The equation of state of the extended Hubbard model on the decorated triangular lattice

Spin-½ electrons move on an infinite two-dimensional lattice with sites A, B, C and D in each cell. Each cell's bonds, with the far end's cell offset in brackets, are A–B, A–C, A–D, B–A(1,0), C–A(0,1), D–A(1,1). Coordination numbers are 6 for A, and 2 for B, C and D.

  H = Σ_bonds [−t T_ij + V n_i n_j] + Σ_sites U d_i,

with T_ij = Σ_σ (c†_iσ c_jσ + h.c.), n_i = n_i↑ + n_i↓ and d_i = n_i↑ n_i↓. Here t = 1, V = 2 and U = 1. Let e(n) be the ground-state energy per site at n electrons per site. What do bounds on it prove about the chemical potential, the charge gap at n = 1 and phase separation?

Bounds are rounded outwards (lower ones down, upper ones up), and the lines' intercepts down. Percentages come from the printed numbers.

Lower bounds come from Anderson's argument. In a symmetry-averaged state equivalent terms have equal means, so one cell of H − μ Σ n_i has the same mean as any cluster operator h with the same total coefficient for each type of term. That mean is at least the lowest level of h over all particle numbers. The equivalent sites are B ~ C ~ D. The coefficients are optimized on the sites A00 B00 C00 D00, and then on A00 D00 B01 C10 A11 B11 C11 D11, there with T_ij and S_i·S_j allowed on further pairs (S_i the spin at i), in 17 s a point. Sites are named by position, so B10 is site B of cell (1,0). Upper bounds are from mean-field states or strips in matrix-product states of bond dimension up to 64. The gap between the two is given relative to the energy that the upper bound gains over uncorrelated sites, filled at random so as to minimize just the on-site terms.

At n = 1, with sites numbered from 1 as listed, the coefficients on four sites, at μ = 1.647, round to
  h = −6(T_12 + T_13 + T_14)/3 + d_1 + 3(d_2 + d_3 + d_4)/3 + 12(n_1 n_2 + n_1 n_3 + n_1 n_4)/3 − 1.647 n_1 − 4.941(n_2 + n_3 + n_4)/3.
With 0, 1, 2, … electrons the lowest levels are about 0.00, −5.11, −8.113, −7.27, −7.59, −7.76, −8.113, 14.75, 38.82. The proved minimum gives e ≥ [−8.1132 + 1.647 × 4]/4 ≥ −0.382.

The table's other lower bounds, including all those on 8 sites, come from separate certificates that are not shown. Unless stated otherwise, what follows uses the better lower bound in each row. Each certificate holds at every density, as a line of slope μ below e(n).
n | lower bound, 4 sites | lower bound, 8 sites | upper bound | uncorrelated sites | gap | the better bound's line
1/4 | −0.867 | −0.729 | −0.512 | 0.188 | 31% | −0.236 − 1.972n
1/2 | −1.205 | −0.670 | −0.422 | 0.750 | 21% | −1.224 + 1.107n
3/4 | −0.794 | −0.372 | −0.186 | 1.688 | 9.9% | −1.296 + 1.232n
1 | −0.382 | −0.057 | 0.031 | 3.000 | 3.0% | −1.341 + 1.284n
5/4 | 0.030 | 0.270 | 0.329 | 4.938 | 1.3% | −1.404 + 1.339n
3/2 | 0.442 | 0.608 | 0.609 | 7.250 | 0.015% | −4.104 + 3.141n
7/4 | 6.570 | 6.627 | 6.666 | 9.938 | 1.2% | −37.111 + 24.993n
Exactly, e(0) = 0 and e(2) = 13.

Since e is convex, its slopes on either side of n lie between those of any chords to a lower and a higher density. The best chords give:
  n = 1/4: μ ≥ (−0.729 − 0)/0.25 ≥ −2.92 and μ ≤ (0.031 + 0.729)/0.75 ≤ 1.02
  n = 1/2: μ ≥ (−0.670 + 0.512)/0.25 ≥ −0.64 and μ ≤ (0.609 + 0.670) ≤ 1.28
  n = 3/4: μ ≥ (−0.372 + 0.512)/0.5 ≥ 0.28 and μ ≤ (0.609 + 0.372)/0.75 ≤ 1.31
  n = 1: μ ≥ (−0.057 + 0.422)/0.5 ≥ 0.73 and μ ≤ (0.609 + 0.057)/0.5 ≤ 1.34
  n = 5/4: μ ≥ (0.270 − 0.031)/0.25 ≥ 0.95 and μ ≤ (0.609 − 0.270)/0.25 ≤ 1.36
  n = 3/2: μ ≥ (0.608 − 0.031)/0.5 ≥ 1.15 and μ ≤ (6.666 − 0.608)/0.25 ≤ 24.24
  n = 7/4: μ ≥ (6.627 − 0.609)/0.25 ≥ 24.07 and μ ≤ (13 − 6.627)/0.25 ≤ 25.50
The charge gap at n = 1, the jump of the slope, is at most 1.34 − 0.73 = 0.61. Chords cannot show that it is positive.

If two densities coexist, e is linear between them. That rules out these pairs, and any that enclose them:
  0 and 1/2: mixed with weights 1/2 and 1/2, they have energy at least −0.335, but e(1/4) ≤ −0.512;
  1/4 and 3/2: mixed with weights 2/5 and 3/5, they have energy at least 0.073, but e(1) ≤ 0.031;
  5/4 and 7/4: mixed with weights 1/2 and 1/2, they have energy at least 3.448, but e(3/2) ≤ 0.609;
  3/2 and 2: mixed with weights 1/2 and 1/2, they have energy at least 6.804, but e(7/4) ≤ 6.666.

At a given μ the density minimizes e − μn. A line a + sn and a trial value Φ of e − μn then require a + (s − μ)n ≤ Φ.
  At μ = 3.5 the state with n = 3/2 reaches −4.641, so n ≥ (−4.641 + 1.404)/(1.339 − 3.5) ≥ 1.49 and n ≤ (−4.641 + 37.111)/(24.993 − 3.5) ≤ 1.52.
  At μ = 9 the state with n = 3/2 reaches −12.891, so n ≥ (−12.891 + 4.104)/(3.141 − 9) ≥ 1.49 and n ≤ (−12.891 + 37.111)/(24.993 − 9) ≤ 1.52.
  At μ = 14 the state with n = 3/2 reaches −20.391, so n ≥ (−20.391 + 4.104)/(3.141 − 14) ≥ 1.49 and n ≤ (−20.391 + 37.111)/(24.993 − 14) ≤ 1.53.
  At μ = 19.5 the state with n = 3/2 reaches −28.641, so n ≥ (−28.641 + 4.104)/(3.141 − 19.5) ≥ 1.49 and n ≤ (−28.641 + 37.111)/(24.993 − 19.5) ≤ 1.55.